Ising model on the Shastry–Sutherland lattice, with J₁, J₂, J₃, J₅ and h

The infinite Shastry–Sutherland lattice has sites (1,−2), (−2,−1), (2,1), (−1,2), repeated with periods (6,0) and (0,6), with metric R² = x² + y². Each site has a spin σ = ±1, and H = Σ J σᵢσⱼ − Σ h σᵢ, counting each pair once, with couplings labelled by symmetry class.

class | R² | example | pairs per site
1 | 8 | (4,−1) to (2,1) | 1/2
2 | 10 | (2,1) to (−1,2) | 2
3 | 20 | (−2,−1) to (2,1) | 1
5 | 34 | (1,−2) to (−4,1) | 2

Bound the ground-state energy per site, E₀, for (J₁, J₂, J₃, J₅, h) = (4, 1, −2, 1, 7), (8, 2, 7, −8, 9), (−5, 1, 3, 1, 1) and (4, 1, 2, 3, 3).

With spatial averages M = ⟨σ⟩ and C = ⟨σᵢσⱼ⟩, the energy per site is E = (1/2)J₁C₁ + 2J₂C₂ + J₃C₃ + 2J₅C₅ − hM. An inequality that holds in every state of a small cluster can be averaged over all the cluster's symmetry images. That makes it a linear constraint on these moments in any configuration, periodic or not. Below, a, b, c, … are the values on a cluster's sites, in order, and brackets give the classes of their pairs. Each step adds a constraint that the last optimum violates, and minimizes E again. The steps were picked from a wider search, with the final certificate known.

For (4, 1, −2, 1, 7), E = −7M + 2C₁ + 2C₂ − 2C₃ + 2C₅. Term by term, E ≥ −15 at the moments (M, C₁, C₂, C₃, C₅) = (1, −1, −1, 1, −1).
On the pair a (1,−2), b (−4,1) [in class 5], L₁ = ⟨(1−a)(1−b)⟩ = 1 − 2M + C₅ ≥ 0. It was −2 at the last optimum; now linear programming gives E ≥ −11 at (1, −1, −1, 1, 1).
On (2,1), (−1,2) [in class 2], L₂ = ⟨(1−a)(1−b)⟩ = 1 − 2M + C₂ ≥ 0. It was −2; now E ≥ −8 at (0, −1, −1, 1, −1).
On the triangle a (2,1), b (−1,2), c (1,4) [bc in class 1; ab, ac in 2], ⟨(a+b+c)²⟩ = 3 + 2C₁ + 4C₂ ≥ 1, as the sum is odd, so L₃ = 1 + C₁ + 2C₂ ≥ 0. It was −2; now E ≥ −15/2 at (1/2, −1, 0, 1, 0).
On (4,−1), (2,1) [in class 1], L₄ = ⟨(1−a)(1−b)⟩ = 1 − 2M + C₁ ≥ 0. It was −1; now E ≥ −19/3 at (1/3, −1/3, −1/3, 1, −1/3).
On a (4,−1), b (2,1), c (−1,2), d (1,4) [ab, cd in 1; bc, bd in 2; ac, ad in 5], ⟨(a+b+c+d−1)²⟩ = 5 − 8M + 4C₁ + 4C₂ + 4C₅ ≥ 1, so L₅ = 1 − 2M + C₁ + C₂ + C₅ ≥ 0. It was −2/3; now E ≥ −11/2 at (1/2, 0, 0, 1, 0).
The certificate is E + 11/2 = (3/4)L₁ + (3/4)L₂ + (3/4)L₄ + (5/4)L₅ + 2(1 − C₃), in which no term is negative. From above, a search of periodic cells suggests σ = −1 only where x − y ≡ 1, 11 mod 12 (8-site cell). Per cell 2 of 4, 8 of 16, 0 of 8 and 8 of 16 pairs are antiparallel, which matches the optimum, so E₀ = −11/2.
Relative to the ordering energy (a uniformly random configuration’s energy minus this one’s), 11/2, the gap went 173%, 100%, 45%, 36%, 15%, 0, and dropping one constraint reopens it to 27% (L₁), 27% (L₂), 27% (L₄) or 15% (L₅). For general couplings the multipliers are (4J₅ + h − J₁ − 4J₂)/4 on L₁, (4J₂ + h − J₁ − 4J₅)/4 on L₂, (J₁ − 4J₂ − 4J₅ + h)/4 on L₄, (J₁ + 4J₂ + 4J₅ − h)/4 on L₅ and −J₃ on (1 − C₃). Varying h alone, the proof holds for 4 ≤ h ≤ 12. Below 4 the structure is beaten by σ = −1 only where x ≡ 0 mod 2 (4-site cell), with moments (0, 1, −1, 1, −1). Above 12 it is beaten by σ = +1 everywhere, with moments (1, 1, 1, 1, 1).

For (8, 2, 7, −8, 9), E = −9M + 4C₁ + 4C₂ + 7C₃ − 16C₅. With L₁ to L₅, E ≥ −86/3 at (1/3, −1/3, −1/3, −1, 1).
On (−2,−1), (2,1) [in class 3], L₆ = ⟨(1−a)(1−b)⟩ = 1 − 2M + C₃ ≥ 0. It was −2/3; now E ≥ −27 at (0, −1, 0, −1, 1).
On (4,−1), (−1,2), (1,4) [bc in 1; ab, ac in 5], (b+c−a)² ≥ 1 gives L₇ = 1 + C₁ − 2C₅ ≥ 0. It was −2; now E ≥ −23 at (0, 1, −1, −1, 1).
On (4,−1), (2,1), (−1,2) [ab in 1; bc in 2; ac in 5], (b+c−a)² ≥ 1 gives L₈ = 1 − C₁ + C₂ − C₅ ≥ 0. It was −2; now E ≥ −17 at (0, 0, −1/2, −1, 1/2).
On (1,−2), (2,1), (−1,2) [ab, bc in 2; ac in 3], (a+b+c)² ≥ 1 gives L₉ = 1 + 2C₂ + C₃ ≥ 0. It was −1; now E ≥ −49/3 at (0, 1/3, 0, −1, 2/3).
On (−2,−1), (2,1), (1,4) [bc in 2; ab in 3; ac in 5], (a+b−c)² ≥ 1 gives L₁₀ = 1 − C₂ + C₃ − C₅ ≥ 0. It was −2/3; now E ≥ −78/5 at (1/5, 1/5, −1/5, −3/5, 3/5).
On the square a (1,−2), b (−2,−1), c (2,1), d (−1,2) [ab, ac, bd, cd in 2; ad, bc in 3], ⟨(a+b+c+d−1)²⟩ = 5 − 8M + 8C₂ + 4C₃ ≥ 1, so L₁₁ = 1 − 2M + 2C₂ + C₃ ≥ 0. It was −2/5; now E ≥ −44/3 at (1/3, 1/3, 0, −1/3, 2/3).
On a (−2,−1), b (4,−1), c (2,1), d (−1,2), e (1,4), add these lines, whose means follow the arrows:
  b − (a + c + d) → −2M
  −bc → −C₁
  ad + cd → 2C₂
  ac → C₃
  −(ae + bd + be) → −3C₅
Over 2⁵ states the least sum is −3, so L₁₂ = 3 − 2M − C₁ + 2C₂ + C₃ − 3C₅ ≥ 0. It was −1/3; now E ≥ −143/10 at (3/10, 1/5, 0, −2/5, 3/5).
The certificate is E + 143/10 = (5/4)L₆ + (51/10)L₇ + (5/2)L₁₀ + (43/20)L₁₁ + (11/10)L₁₂. Take σ = −1 only at (5,−10), (7,−8), (4,−7), (10,−7), (−4,−5), (2,−5), (−1,−4), (1,−2), (7,−2), (13,−2), (−4,1), (2,1), (−8,5), (10,5), (−1,8), (5,8), with periods (6,18), (24,0) (48-site cell). Per cell 10 of 24, 48 of 96, 32 of 48 and 20 of 96 pairs are antiparallel, and the moments are (1/3, 1/6, 0, −1/3, 7/12), so −143/10 ≤ E₀ ≤ −14. The gap, (5/2)·(1/12) + (11/10)·(1/12) = 3/10, comes from L₁₀ = 1/12 and L₁₂ = 1/12. The search did not close it.
Relative to the ordering energy, 14, the gap went 105%, 93%, 64%, 21%, 17%, 11%, 4.8%, 2.1%, and dropping one constraint widens it to 5.7% (L₆), 55% (L₇), 13% (L₁₀), 7.6% (L₁₁) or 4.8% (L₁₂). The simpler choice of σ = −1 only where 3x + 2y ≡ 1, 2, 4, 10, 11, 14, 22, 23, 37, 43, 46, 49 mod 54 (36-site cell) has moments (1/3, 1/9, 0, −1/3, 5/9), so the certificate's nonzero terms are L₁₀ = 1/9 and L₁₂ = 2/9, and it lies (5/2)·(1/9) + (11/10)·(2/9) = 47/90 above the lower bound.

For (−5, 1, 3, 1, 1), E = −M − (5/2)C₁ + 2C₂ + 3C₃ + 2C₅. With L₁ to L₁₂, E ≥ −15/2 at (0, 1, 0, −1, −1).
On the sites of L₁₀, (a+b+c)² ≥ 1 gives L₁₃ = 1 + C₂ + C₃ + C₅ ≥ 0. It was −1; now E ≥ −11/2 at (0, 1, 0, −1, 0).
The certificate is E + 11/2 = (1/2)L₆ + 2L₁₃ + (5/2)(1 − C₁) + (1/2)(1 + C₃). Take σ = −1 only where x + y ≡ 1 mod 4 (8-site cell). Per cell 0 of 4, 8 of 16, 8 of 8 and 8 of 16 pairs are antiparallel, which matches the optimum, so E₀ = −11/2.
Relative to the ordering energy, 11/2, the gap went 36%, 0, and dropping one constraint reopens it to 6.1% (L₆) or 36% (L₁₃). For general couplings the multipliers are (2J₅ + h − 2J₂)/2 on L₆, J₂ − J₅ on L₁₁, 2J₅ on L₁₃, −J₁/2 on (1 − C₁) and (2J₃ − 4J₅ − h)/2 on (1 + C₃). Varying h alone, the proof holds for 0 ≤ h ≤ 2.

For (4, 1, 2, 3, 3), E = −3M + 2C₁ + 2C₂ + 2C₃ + 6C₅. With L₁ to L₁₃, E ≥ −8 at (0, −1, 1, −1, −1).
On the sites of L₇, (a+b+c)² ≥ 1 gives L₁₄ = 1 + C₁ + 2C₅ ≥ 0. It was −2; now E ≥ −19/4 at (1/4, 0, 0, −1/2, −1/2).
On a (1,−2), b (−2,−1), c (4,−1), d (−4,1), e (2,1), f (−1,2), g (5,2), k (1,4), l (−2,5), m (4,5), o (2,7), add:
  −(b + m) − 3(d + o) − 5(a + g) − 6(c + f + k) → −36M
  6fk + bd + mo → 8C₁
  4(ac + cg) + 3(df + ko) + ab + bf + gm + km → 18C₂
  5(af + gk) + 2(be + dl + em + lo) → 18C₃
  6(ad + cf + ck + go) + 3(dk + fo) + bk + fm → 32C₅
  4ag − 4el → 0, in a further class 4, with R² = 32
  5(ak + fg) − (bc + cm) − 2(bl + de + eo + lm) → 0, in a further class 6, with R² = 36
  2bm − 2do → 0, in a further class 9, with R² = 72
Over 2¹¹ states the least sum is −32, so L₁₅ = 16 − 18M + 4C₁ + 9C₂ + 9C₃ + 16C₅ ≥ 0. It was −1; now E ≥ −23/5 at (1/5, 1/5, −1/5, −1/5, −3/5).
The certificate is E + 23/5 = (3/20)L₁ + (13/20)L₁₃ + (7/5)L₁₄ + (3/20)L₁₅. Take σ = −1 only where y ≡ 1, 2, 8, 10 mod 15 (20-site cell). Per cell 4 of 10, 24 of 40, 12 of 20 and 32 of 40 pairs are antiparallel, which matches the optimum, so E₀ = −23/5.
Relative to the ordering energy, 23/5, the gap went 74%, 3.3%, 0, and dropping one constraint reopens it to 1.4% (L₁), 12% (L₁₃), 59% (L₁₄) or 3.3% (L₁₅). The simpler choice of σ = −1 only where y ≡ 1, 2, 8, 10, 16, 17, 19 mod 24 (16-site cell) has moments (1/8, 1/4, −1/8, −1/4, −5/8), so the certificate's nonzero terms are L₁ = 1/8 and L₁₅ = 11/8, and it lies (3/20)·(1/8) + (3/20)·(11/8) = 9/40 above the lower bound.

The searches whose results were kept took 1 s.